From D towards DQG, one inequality at a time: the 1-cyanoallyl radical (C₄H₄N), (5e, 5o)

The model geometry is planar Cs, with these bond lengths in Å: C1–C2 1.36; C2–C3 1.40; C3–C4 1.38; C4–N 1.16; C1–H1 1.08; C1–H2 1.07; C2–H3 1.08; C3–H4 1.08. Angles: C3–C4–N 180°, C3–C2–C1 123°, C4–C3–C2 123°, H3–C2–C1 119°, H1–C1–C2 121°, H2–C1–C2 122°, H4–C3–C2 120°. Dihedrals: C4–C3–C2–C1 180°, C3–C2–C1–H1 0°. H is the Coulomb Hamiltonian of 5 electrons in the 5 natural orbitals of a ²A″ CASSCF/cc-pVDZ solution, with 15 inner orbitals (15 a′) kept full. This finite model is defined by its integrals in double precision, and its lower bounds say nothing about the continuum.

Orbitals (Cs labels; main atomic weights):
1 (a″): π(C3–C4, C4–N); C4 2p 42%, N 2p 32%
2 (a″): π(C1–C2, C2–C3); C2 2p 42%, C1 2p 28%, N 2p 14%
3 (a″): nonbonding π; C3 2p 49%, C1 2p 36%
4 (a″): π*(C1–C2); C2 2p 42%, C1 2p 30%
5 (a″): π*(C3–C4, C4–N); C4 2p 41%, N 2p 27%, C3 2p 19%

The determinant Φ with occupations |22100⟩ and unpaired spins up lies at −208.1962 hartree. E is H's lowest doublet eigenvalue, in millihartree (mEh) from there, and −E will be called the correlation energy. Starting from the D lower bound, how much does each short violated inequality of type Q or G buy?

Energy bounds are rounded outwards (lower ones down, upper ones up). The gaps and percentages that follow come from the printed numbers.

⟨H⟩ is linear in the one- and two-electron density matrices (the moments), so its minimum under conditions that every state obeys is a lower bound, here certified in interval arithmetic. The minimizing moments are called the optimum. With annihilators a, occupations n = a†a and their total N, ⟨B†B⟩ ≥ 0 for any linear combination B of monomials aa (D), a†a† (Q) or a†a (G). With S_z = S = 1/2, the sum rules are ⟨X(N↑ − 3)⟩ = ⟨X(N↓ − 2)⟩ = ⟨XS₊⟩ = 0 for X = 1 or a†a.

Full CI (75 ²A″ functions) gives a state Ψ with the leading weights |22100⟩ 0.891, |21110⟩ 0.044, |20120⟩ 0.016, |12101⟩ 0.013, |11111⟩ 0.0085, |02102⟩ 0.0065 and occupations 1.943, 1.899, 1.002, 0.103, 0.054. Ψ proves E ≤ −69.646 and is numerically exact, so a lower bound's gap to that is its own slack. D gives E ≥ −1152.2, a gap of 1554% of the correlation energy, and DQG gives E ≥ −71.475 (2.6%, in 0.1 s). Each step below finds a few monomials that expose a violation in the last optimum, imposes the condition on all their combinations (a small block of its matrix), and minimizes again. Progress is given as a share of the way from D to DQG. Moments are uncertified, and those of the D optimum include the occupations 2.318, 2.451, 0.187, 0.036, 0.007.

Step 1. The optimum violates G on orbitals 1 [π(C3–C4, C4–N)] and 2 [π(C1–C2, C2–C3)]. For B = a†₂↑a₁↑, B†B = n₁↑(1−n₂↑) = n₁↑ − n₁↑n₂↑ has the mean 0.034 in Ψ, but −1.350 in that optimum. Then E ≥ −993.6, up by 158.6, and 15% of the way.

Step 2. The optimum violates G on orbitals 1 [π(C3–C4, C4–N)], 2 [π(C1–C2, C2–C3)] and 3 [nonbonding π]. Take B₁ = a†₂↑a₁↓ and B₂ = a†₃↑a₁↓.
rounded mean of | Ψ | after step 1
B₁†B₁ = n₁↓(1−n₂↑) = n₁↓ − n₁↓n₂↑ | 0.026 | 0.084
B₂†B₂ = n₁↓(1−n₃↑) = n₁↓ − n₁↓n₃↑ | 0.032 | −0.323
B₁†B₂ = −n₁↓a†₃↑a₂↑ | 0.006 | −1.043
The last column's −0.323 for B₂ is already impossible, and the cross term makes it worse. For B = B₁ + B₂, ⟨B†B⟩ = 0.084 − 0.323 − 2×1.043 = −2.325, against 0.070 in Ψ. Then E ≥ −967.4, up by 26.2, and 17% of the way.

Step 3. The optimum violates G on orbitals 1 [π(C3–C4, C4–N)] and 2 [π(C1–C2, C2–C3)]. For B = a†₁↑a₂↓, B†B = (1−n₁↑)n₂↓ = n₂↓ − n₁↑n₂↓ has the mean 0.015 in Ψ, but −0.652 in that optimum. Then E ≥ −927.3, up by 40.1, and 21% of the way.

Step 4. The optimum violates G on orbitals 1 [π(C3–C4, C4–N)] and 2 [π(C1–C2, C2–C3)]. Take B₁ = a†₂↓a₁↓ and B₂ = a†₁↑a₂↑.
rounded mean of | Ψ | after step 3
B₁†B₁ = n₁↓(1−n₂↓) = n₁↓ − n₁↓n₂↓ | 0.063 | 0.016
B₂†B₂ = (1−n₁↑)n₂↑ = n₂↑ − n₁↑n₂↑ | 0.021 | −0.065
B₁†B₂ = a†₁↓a₂↓a†₁↑a₂↑ = a†₁↑a†₁↓a₂↓a₂↑ | 0.007 | −1.014
The last column's −0.065 for B₂ is already impossible, and the cross term makes it worse. For B = B₁ + B₂, ⟨B†B⟩ = 0.016 − 0.065 − 2×1.014 = −2.077, against 0.098 in Ψ. Then E ≥ −776.3, up by 151.0, and 35% of the way.

Step 5. The optimum violates G on orbitals 1 [π(C3–C4, C4–N)] and 2 [π(C1–C2, C2–C3)]. Take B₁ = a†₁↑a₂↓ and B₂ = a†₂↑a₂↓.
rounded mean of | Ψ | after step 4
B₁†B₁ = (1−n₁↑)n₂↓ = n₂↓ − n₁↑n₂↓ | 0.015 | 0.000
B₂†B₂ = (1−n₂↑)n₂↓ = n₂↓ − n₂↑n₂↓ | 0.015 | −0.049
B₁†B₂ = −n₂↓a†₂↑a₁↑ | 0.005 | −0.587
The last column's −0.049 for B₂ is already impossible, and the cross term makes it worse. For B = B₁ + B₂, ⟨B†B⟩ = 0.000 − 0.049 − 2×0.587 = −1.223, against 0.040 in Ψ. Then E ≥ −737.7, up by 38.6, and 38% of the way.

Step 6. The optimum violates Q on orbitals 1 [π(C3–C4, C4–N)] and 2 [π(C1–C2, C2–C3)]. Take B₁ = a†₁↓a†₂↑ and B₂ = a†₁↑a†₁↓.
rounded mean of | Ψ | after step 5
B₁†B₁ = (1−n₁↓)(1−n₂↑) = 1 − n₁↓ − n₂↑ + n₁↓n₂↑ | 0.009 | 0.106
B₂†B₂ = (1−n₁↑)(1−n₁↓) = 1 − n₁↑ − n₁↓ + n₁↑n₁↓ | 0.013 | −0.129
B₁†B₂ = (1 − n₁↓)a†₁↑a₂↑ | −0.007 | 0.507
The last column's −0.129 for B₂ is already impossible, and the cross term makes it worse. For B = B₁ − B₂, ⟨B†B⟩ = 0.106 − 0.129 − 2×0.507 = −1.037, against 0.036 in Ψ. Then E ≥ −689.8, up by 47.9, and 43% of the way.

Step 7. The optimum violates G on orbitals 1 [π(C3–C4, C4–N)] and 3 [nonbonding π]. Take B₁ = a†₁↓a₃↓ and B₂ = a†₃↑a₁↑.
rounded mean of | Ψ | after step 6
B₁†B₁ = (1−n₁↓)n₃↓ = n₃↓ − n₁↓n₃↓ | 0.014 | 0.035
B₂†B₂ = n₁↑(1−n₃↑) = n₁↑ − n₁↑n₃↑ | 0.043 | 0.016
B₁†B₂ = a†₃↓a₁↓a†₃↑a₁↑ = a†₃↑a†₃↓a₁↓a₁↑ | 0.000 | −0.475
In the last column the cross term's size exceeds the Cauchy–Schwarz limit √(0.035×0.016) = 0.024. For B = B₁ + B₂, ⟨B†B⟩ = 0.035 + 0.016 − 2×0.475 = −0.899, against 0.057 in Ψ. Then E ≥ −679.0, up by 10.8, and 44% of the way.

Step 8. The optimum violates Q on orbitals 1 [π(C3–C4, C4–N)] and 2 [π(C1–C2, C2–C3)]. Take B₁ = a†₁↓a†₂↑ and B₂ = a†₂↑a†₂↓.
rounded mean of | Ψ | after step 7
B₁†B₁ = (1−n₁↓)(1−n₂↑) = 1 − n₁↓ − n₂↑ + n₁↓n₂↑ | 0.009 | 0.000
B₂†B₂ = (1−n₂↑)(1−n₂↓) = 1 − n₂↑ − n₂↓ + n₂↑n₂↓ | 0.020 | −0.083
B₁†B₂ = (1 − n₂↑)a†₂↓a₁↓ | 0.002 | −0.365
The last column's −0.083 for B₂ is already impossible, and the cross term makes it worse. For B = B₁ + B₂, ⟨B†B⟩ = 0.000 − 0.083 − 2×0.365 = −0.813, against 0.033 in Ψ. Then E ≥ −650.7, up by 28.3, and 46% of the way.

Step 9. The optimum violates Q on orbitals 1 [π(C3–C4, C4–N)], 2 [π(C1–C2, C2–C3)] and 3 [nonbonding π]. Take B₁ = a†₂↑a†₃↑ and B₂ = a†₁↑a†₂↑.
rounded mean of | Ψ | after step 8
B₁†B₁ = (1−n₂↑)(1−n₃↑) = 1 − n₂↑ − n₃↑ + n₂↑n₃↑ | 0.001 | −0.089
B₂†B₂ = (1−n₁↑)(1−n₂↑) = 1 − n₁↑ − n₂↑ + n₁↑n₂↑ | 0.001 | −0.101
B₁†B₂ = (1 − n₂↑)a†₁↑a₃↑ | 0.000 | 0.272
The last column's −0.101 for B₂ is already impossible, and the cross term makes it worse. For B = B₁ − B₂, ⟨B†B⟩ = −0.089 − 0.101 − 2×0.272 = −0.734, against 0.002 in Ψ. Then E ≥ −630.9, up by 19.8, and 48% of the way.

Step 10. The optimum violates G on orbitals 1 [π(C3–C4, C4–N)], 2 [π(C1–C2, C2–C3)] and 3 [nonbonding π]. Take B₁ = a†₂↑a₁↓ and B₂ = a†₁↑a₃↓.
rounded mean of | Ψ | after step 9
B₁†B₁ = n₁↓(1−n₂↑) = n₁↓ − n₁↓n₂↑ | 0.026 | 0.023
B₂†B₂ = (1−n₁↑)n₃↓ = n₃↓ − n₁↑n₃↓ | 0.003 | −0.092
B₁†B₂ = a†₁↓a₂↑a†₁↑a₃↓ = −a†₁↑a†₁↓a₃↓a₂↑ | 0.003 | −0.383
The last column's −0.092 for B₂ is already impossible, and the cross term makes it worse. For B = B₁ + B₂, ⟨B†B⟩ = 0.023 − 0.092 − 2×0.383 = −0.835, against 0.035 in Ψ. Then E ≥ −619.8, up by 11.1, and 49% of the way.

Some later steps, taken in the same way:
step | type | the block's lowest eigenvalue | E ≥ | of the way | gap over −E
15 | Q | −0.31 | −545.7 | 56% | 684%
20 | Q | −0.29 | −506.5 | 60% | 627%
30 | Q | −0.16 | −450.7 | 65% | 547%
40 | Q | −0.16 | −419.9 | 68% | 503%

At step 10, withdrawing the block of step 1, 2, 3, 4, 5, 6, 7, 8, 9 or 10 would cost under 0.1, 6.5, under 0.1, 61.5, 14.6, 40.1, 1.9, 21.7, 19.5 or 11.1 mEh. After step 40, the whole matrices still have an eigenvalue of −0.63 in Q and −1.3 in G.